A Peierls distortion of the spinless t–V model on the chain of linked triangles at n = 1/2

Spinless fermions move on an infinite one-dimensional lattice with sites A, B, C, D, E and F in each cell. Each cell's bonds, with the far end's cell offset in brackets, are of three types:
  α (in triangles): A–B, B–C, D–E, E–F
  β (in triangles): A–C, D–F
  γ (links): C–D, F–A(1)
Coordination numbers are 3 for A, C, D and F, and 2 for B and E.

  H = Σ_bonds [−t T_ij + V q_i q_j],

with T_ij = c†_i c_j + h.c. and q_i = n_i − ½. Here t = 1 and V = 2. There are n = 1/2 fermions per site, or 3 per cell, and e is the ground-state energy per site. A static distortion multiplies t by 1 + u on A–B and E–F, and by 1 − u on B–C and D–E, at an elastic cost Ku² per site, with |u| ≤ 1. For which K does the minimum of Φ = e(u) + Ku² provably lie at u ≠ 0, and where?

Bounds on e, Φ and |u| are rounded outwards (lower ones down, upper ones up), and the limits on K down. Gaps come from the printed numbers.

Lower bounds come from Anderson's argument. In a symmetry-averaged state equivalent terms have equal means, so one cell of H − μ Σ q_i has the same mean as any cluster operator h with the same total coefficient for each type of term. That mean is at least the lowest level of h over all particle numbers. The equivalent sites are A ~ C ~ D ~ F and B ~ E. At u ≠ 0 only the symmetries that keep the distortion count, so some types split. The coefficients are optimized on the sites C0 D0 E0 F0 A1 B1, and then on A0 B0 C0 D0 E0 F0 A1 B1 C1 D1 E1 F1 A2, in 3 s a point. Sites are named by position, so B1 is site B of cell 1. Upper bounds are from matrix-product states of bond dimension up to 56. The gap between the two is given relative to the energy 0.8960 that the undistorted trial state gains over uncorrelated sites, filled at random. These have energy 0.

At u = 0, with sites numbered from 1 as listed, the coefficients on six sites, at μ = 0.55, round to
  h = −1.9 T_23 − 1.91 T_34 − 0.19 T_56 − 2 T_24 − 1.03 T_12 − 0.97 T_45 + 4.19 q_2 q_3 + 4.23 q_3 q_4 − 0.42 q_5 q_6 + 4 q_2 q_4 + 1.69 q_1 q_2 + 2.31 q_4 q_5 + 0.2 q_1 − 1.21 q_2 − 1.29 q_4 + 0.1 q_5 − 1.12 q_3 + 0.02 q_6.
With 0, 1, 2, … fermions the lowest levels are about 5.65, −4.37, −5.719, −5.716, −5.709, −3.71, 2.35. The proved minimum gives e ≥ −5.7193/6 ≥ −0.9533. A separate certificate, not shown, has less rounded coefficients, and its own minimum over all particle numbers gives −0.9527.

At u = 0.5, the coefficients on six sites, at μ = 0.55, round to
  h = −3 T_34 − 2 T_24 − T_23 − T_12 − T_45 + 4 q_3 q_4 + 4 q_2 q_4 + 4 q_2 q_3 + 2 q_1 q_2 + 2 q_4 q_5 − 1.24 q_4 + 0.14 q_5 − 1.1 q_3 − 0.2 q_1 − 0.9 q_2.
The levels are about 5.65, −4.35, −6.136, −6.136, −6.131, −4.51, 2.35. The proved minimum gives e ≥ −6.1365/6 ≥ −1.0228. A separate certificate with less rounded coefficients gives −1.0224.

The table's other lower bounds, including all those on 13 sites, come from separate certificates that are not shown. Unless stated otherwise, what follows uses the better lower bound in each row.
u | lower bound, 6 sites | lower bound, 13 sites | upper bound | gap
0 | −0.9527 | −0.9037 | −0.8960 | 0.86%
0.1 | −0.9564 | −0.9119 | – | –
0.2 | −0.9663 | −0.9297 | −0.9284 | 0.15%
0.3 | −0.9813 | −0.9516 | −0.9508 | 0.089%
0.4 | −1.0004 | −0.9758 | −0.9752 | 0.067%
0.5 | −1.0224 | −1.0016 | −1.0011 | 0.056%
0.6 | −1.0468 | −1.0288 | −1.0282 | 0.067%
0.8 | −1.1009 | −1.0861 | −1.0856 | 0.056%
1 | −1.1602 | −1.1471 | – | –

The lattice distorts if some trial state has Φ below the lower bound at u = 0:
  u = 0.2: (−0.9037 + 0.9284)/0.2² proves it for K < 0.617
  u = 0.3: (−0.9037 + 0.9508)/0.3² proves it for K < 0.523
  u = 0.4: (−0.9037 + 0.9752)/0.4² proves it for K < 0.446
  u = 0.5: (−0.9037 + 1.0011)/0.5² proves it for K < 0.389
  u = 0.6: (−0.9037 + 1.0282)/0.6² proves it for K < 0.345
  u = 0.8: (−0.9037 + 1.0856)/0.8² proves it for K < 0.284
So u ≠ 0 for every K < 0.617. The bound from six sites would reach K < 0.209. If the trial energy at u = 0 were exact, the limit would be 0.810.

A symmetry reverses u, and e is concave in u since H is linear in it. So between grid points e lies above the chords of the lower bounds. At K = 0.49 the best trial state has Φ ≤ −0.9284 + 0.49 × 0.2² ≤ −0.9088.
range of u | slope of the chord | Φ is at least | verdict
0 to 0.1 | −0.082 | −0.9072 | excluded
0.1 to 0.2 | −0.178 | −0.9103 | possible
0.2 to 0.3 | −0.219 | −0.9104 | possible
0.3 to 0.4 | −0.242 | −0.9075 | excluded
0.4 to 0.5 | −0.258 | −0.8974 | excluded
0.5 to 0.6 | −0.272 | −0.8791 | excluded
0.6 to 0.8 | −0.2865 | −0.8524 | excluded
0.8 to 1 | −0.305 | −0.7725 | excluded
Solving for the crossings, and rounding outwards, leaves 0.12 ≤ |u| ≤ 0.29.

At K = 0.34, u = 0.4 gives Φ ≤ −0.9208, which leaves 0.28 ≤ |u| ≤ 0.43. At K = 1, u = 0 gives Φ ≤ −0.8960, which leaves |u| ≤ 0.17. At K = 3, u = 0 gives Φ ≤ −0.8960, which leaves |u| ≤ 0.07.